BC₂¹⁶⁺ as an equilateral triangle: a lower bound from the local energy of a combination of Slater functions

An electron moves around these fixed nuclei, with positions (x, y, z) in bohr:
  1: charge 5 at (0.121, 0, 0)
  2: charge 6 at (−0.035, 0.09, 0)
  3: charge 6 at (−0.035, −0.09, 0)
E is the ground-state energy. In atomic units, without the constant repulsion between the nuclei, H = −∇²/2 + V, where V is the sum over the nuclei of −(charge)/(distance from the nucleus). Write Δ for ∇².
A variational calculation with many Gaussians gives E ≈ −80.69 (computed). The task is to prove a lower bound without a basis set.

Terms that are alike share a coefficient, and are written as sums:
  Σ is over all the nuclei
  Σ_A is over nucleus 1
  Σ_B is over nuclei 2 and 3
  Σ_K is over the pairs (1, 2) and (1, 3), 0.18 apart
  Σ_L is over the pair (2, 3), 0.18 apart
Inside a sum, a is the electron's distance from the first nucleus and b from the second. So |∇a| = 1 and Δa = 2/a, and c = ∇a·∇b is the cosine of the angle between the directions to the two nuclei. Also r² = x² + y² + z².

For a positive function P, which may have cusps but no kink across a surface, the local energy of φ = P is
  W = Hφ/φ = V − ΔP/(2P).
For any state ψ, integration by parts gives ⟨ψ|H − W|ψ⟩ = ∫|∇ψ − ψ∇φ/φ|²/2 ≥ 0, so E ≥ inf W (Barta's inequality). If P is a linear combination of fixed functions, W ≥ a given bound is one linear constraint on the coefficients for each point, so the best bound comes from linear programs, and needs no integrals. Only a few constraints are active. Adding a multiple of f to P changes W at the rate ((V − W)f − Δf/2)/P. The sum of these rates, weighted by the active constraints' Lagrange multipliers, is the rate at which the best bound starts to change, so it gives the coefficient's sign. The exception is an f that outgrows P far away, as a negative coefficient would then make P negative. Limits are for ε → 0⁺. Where W diverges, the constraint is that its leading coefficient is not negative, and the rates are those of that coefficient. The rates use the printed coefficients. Multipliers and optimized values are only computed. The multipliers add up to 1, apart from those where W diverges, and negligible ones are left out. “Proved” means that P > 0 and W ≥ the bound were verified for all configurations by interval arithmetic on boxes, with 1/r as a coordinate far away, and with each pole bounded through its coefficient. Proved bounds are rounded down, and the gaps and their percentages come from the bounds and E as printed.

Far away, W tends to −k²/2 if P falls off as exp(−kr), so the bound can only approach E if k ≤ √(−2E) ≈ 12.7. Start with equal orbitals on all the nuclei, P = Σ(exp(−12a)). At a nucleus, W has a pole with coefficient 12/P minus the charge. For one nucleus of each kind:
  nucleus 1: P ≈ 1.230, coefficient 4.756
  nucleus 2: P ≈ 1.231, coefficient 3.748
No pole is negative, and E ≥ −121 is proved, which leaves a gap of 40 to the computed E. W is lowest at (0.01, 0, 0), 0.10 from nuclei 2 and 3, which is constraint (1).

Each new term comes from a scan of simple ones, with exponents and constants sized from the variational calculation. Every candidate in turn is added, with all the coefficients roughly optimized, and is set aside if that fails or makes them very large. One of the rest is picked by how close its bound comes to the computed E, with a penalty for a long formula. The other candidates shown are sampled afterwards, favouring those that gain, but leaving out any that beat it or nearly tie. Pairs of the candidates shown are tried too, though some may be skipped. A pair is kept only if it looks clearly better than those tried that include the term picked and have no tiny coefficient. The search also tries dropping a term that it added earlier. These tries are reported only when they are adopted.

Round 1. About 80 candidates are tried for a term βf, including these:
  f = Σ_A(exp(−12a)/(0.2 + a)), Δf = Σ_A((−24/(a(0.2 + a)) + 144/(0.2 + a) − 2/(a(0.2 + a)²) + 24/(0.2 + a)² + 2/(0.2 + a)³) exp(−12a)).
  f = Σ_L(exp(−6a − 6b)), Δf = Σ_L((−12/a − 12/b + 72 + 72c) exp(−6a − 6b)).
  f = exp(−12√(0.02 + r²)), Δf = (144r²/(0.02 + r²) + 12r²/((0.02 + r²)√(0.02 + r²)) − 36/√(0.02 + r²)) exp(−12√(0.02 + r²)).
  f = z² exp(−12√(0.05 + r²))/(0.05 + r²), Δf = (2/(0.05 + r²) − 84z²/((0.05 + r²)√(0.05 + r²)) − 14z²/(0.05 + r²)² + 144r²z²/(0.05 + r²)² + 60r²z²/((0.05 + r²)²√(0.05 + r²)) + 8r²z²/(0.05 + r²)³) exp(−12√(0.05 + r²)).
  f = Σ_A(a² exp(−12a)), Δf = Σ_A((6 − 72a + 144a²) exp(−12a)). It outgrows P far away, so β ≥ 0.
With all the coefficients optimized again:
  f | rate at (1) | best β | bound
  Σ_A(exp(−12a)/(0.2 + a)) | −27 | −0.097 | −118
  Σ_L(exp(−6a − 6b)) | 21 | 2.3 | −106
  exp(−12√(0.02 + r²)) | 17 | 3.4 | −93
  z² exp(−12√(0.05 + r²))/(0.05 + r²) | −1.6 | −2.6 | −116
  Σ_A(a² exp(−12a)) | −0.13 | no gain (meaning under about 1% of what is left to gain)
Keep exp(−12√(0.02 + r²)), so that P = Σ(exp(−12a)) + β exp(−12√(0.02 + r²)).
With β = 3.4, E ≥ −92.9 is proved, which leaves a gap of 12.
At the optimum, the active constraint is:
  (1) (0.006, 0.059, 0), 0.051 from nucleus 2: multiplier 1

Round 2. About 80 candidates are tried for a term γf, including these:
  f = Σ_B(a² exp(−12a)), Δf = Σ_B((6 − 72a + 144a²) exp(−12a)). It outgrows P far away, so γ ≥ 0.
  f = Σ_A(exp(−20a)), Δf = Σ_A((400 − 40/a) exp(−20a)).
  f = Σ_K((b² − a²) exp(−20b)), Δf = Σ_K((40a²/b − 120b − 400a² + 80ac + 400b²) exp(−20b)).
  f = Σ_K((a + b)² exp(−6a − 6b)), Δf = Σ_K((4(a + b)/a − 12(a + b)²/a + 4(a + b)/b − 12(a + b)²/b + 4(1 + c) − 48(1 + c)(a + b) + 72(1 + c)(a + b)²) exp(−6a − 6b)). It outgrows P far away, so γ ≥ 0.
  f = Σ_K(exp(−12b)/(0.2 + a)), Δf = Σ_K((−24/(b(0.2 + a)) + 144/(0.2 + a) − 2/(a(0.2 + a)²) + 24c/(0.2 + a)² + 2/(0.2 + a)³) exp(−12b)).
With all the coefficients optimized again:
  f | rate at (1) | best γ | bound
  Σ_B(a² exp(−12a)) | −0.77 | no gain
  Σ_A(exp(−20a)) | −7.6 | −0.20 | −91.3
  Σ_K((b² − a²) exp(−20b)) | 1.6 | 3.7 | −89.3
  Σ_K((a + b)² exp(−6a − 6b)) | −2.7 | no gain
  Σ_K(exp(−12b)/(0.2 + a)) | 96 | 0.17 | −86.5
Keep Σ_K(exp(−12b)/(0.2 + a)), so that P = Σ(exp(−12a)) + β exp(−12√(0.02 + r²)) + γ Σ_K(exp(−12b)/(0.2 + a)).
With γ = 0.17 and β = 6, E ≥ −86.7 is proved, which leaves a gap of 6.0.
At the optimum, the active constraints are:
  (1) (0.1, 0.08, 0), 0.083 from nucleus 1: multiplier 0.94
  (2) (−0.05, 0.05, 0), 0.043 from nucleus 2: multiplier 0.06

Round 3. About 80 candidates are tried for a term δf, including these:
  f = Σ_A(a² exp(−20a)), Δf = Σ_A((6 − 120a + 400a²) exp(−20a)).
  f = Σ_L((a − b)² exp(−6a − 6b)), Δf = Σ_L((4(a − b)/a − 12(a − b)²/a − 4(a − b)/b − 12(a − b)²/b + 4(1 − c) + 72(1 + c)(a − b)²) exp(−6a − 6b)).
  f = x exp(−20√(0.05 + r²)), Δf = (400r²x/(0.05 + r²) + 20r²x/((0.05 + r²)√(0.05 + r²)) − 100x/√(0.05 + r²)) exp(−20√(0.05 + r²)).
  f = x² exp(−12√(0.02 + r²))/(0.02 + r²), Δf = (2/(0.02 + r²) − 84x²/((0.02 + r²)√(0.02 + r²)) − 14x²/(0.02 + r²)² + 144r²x²/(0.02 + r²)² + 60r²x²/((0.02 + r²)²√(0.02 + r²)) + 8r²x²/(0.02 + r²)³) exp(−12√(0.02 + r²)).
With all the coefficients optimized again:
  f | rates at (1), (2) | weighted sum | best δ | bound
  Σ_A(a² exp(−20a)) | 0.038, −0.034 | 0.034 | 11 | −86.4
  Σ_L((a − b)² exp(−6a − 6b)) | −0.053, −0.0096 | −0.050 | −10 | −86.3
  x exp(−20√(0.05 + r²)) | 0.036, −0.014 | 0.033 | 23 | −86.0
  x² exp(−12√(0.02 + r²))/(0.02 + r²) | 2.2, −0.44 | 2.0 | 1.5 | −85.0
Keep x² exp(−12√(0.02 + r²))/(0.02 + r²), so that P = Σ(exp(−12a)) + β exp(−12√(0.02 + r²)) + γ Σ_K(exp(−12b)/(0.2 + a)) + δx² exp(−12√(0.02 + r²))/(0.02 + r²).
With δ = 1.6, γ = 0.33 and β = 7.4, E ≥ −85 is proved, which leaves a gap of 4.3.

So far, P = Σ(exp(−12a)) + 7.4 exp(−12√(0.02 + r²)) + 0.33 Σ_K(exp(−12b)/(0.2 + a)) + 1.6x² exp(−12√(0.02 + r²))/(0.02 + r²)
gives E ≥ −85. The gap is 5.3% of the binding energy, −E.

The search went further, and tried other values of k. Those steps are left out, as each gained little or was not proved, but they did lead to a better bound. The best one proved is E ≥ −84, which leaves a gap of 3.3, and comes from
  P = Σ(exp(−12a)) + 6.9 exp(−12√(0.02 + r²)) + 0.22 Σ_K(exp(−12b)/(0.2 + a)) + 0.8x² exp(−12√(0.02 + r²))/(0.02 + r²) − 0.6z² exp(−12√(0.02 + r²))/(0.02 + r²) + 3 Σ_L((a² − b²) exp(−20a) + (b² − a²) exp(−20b)).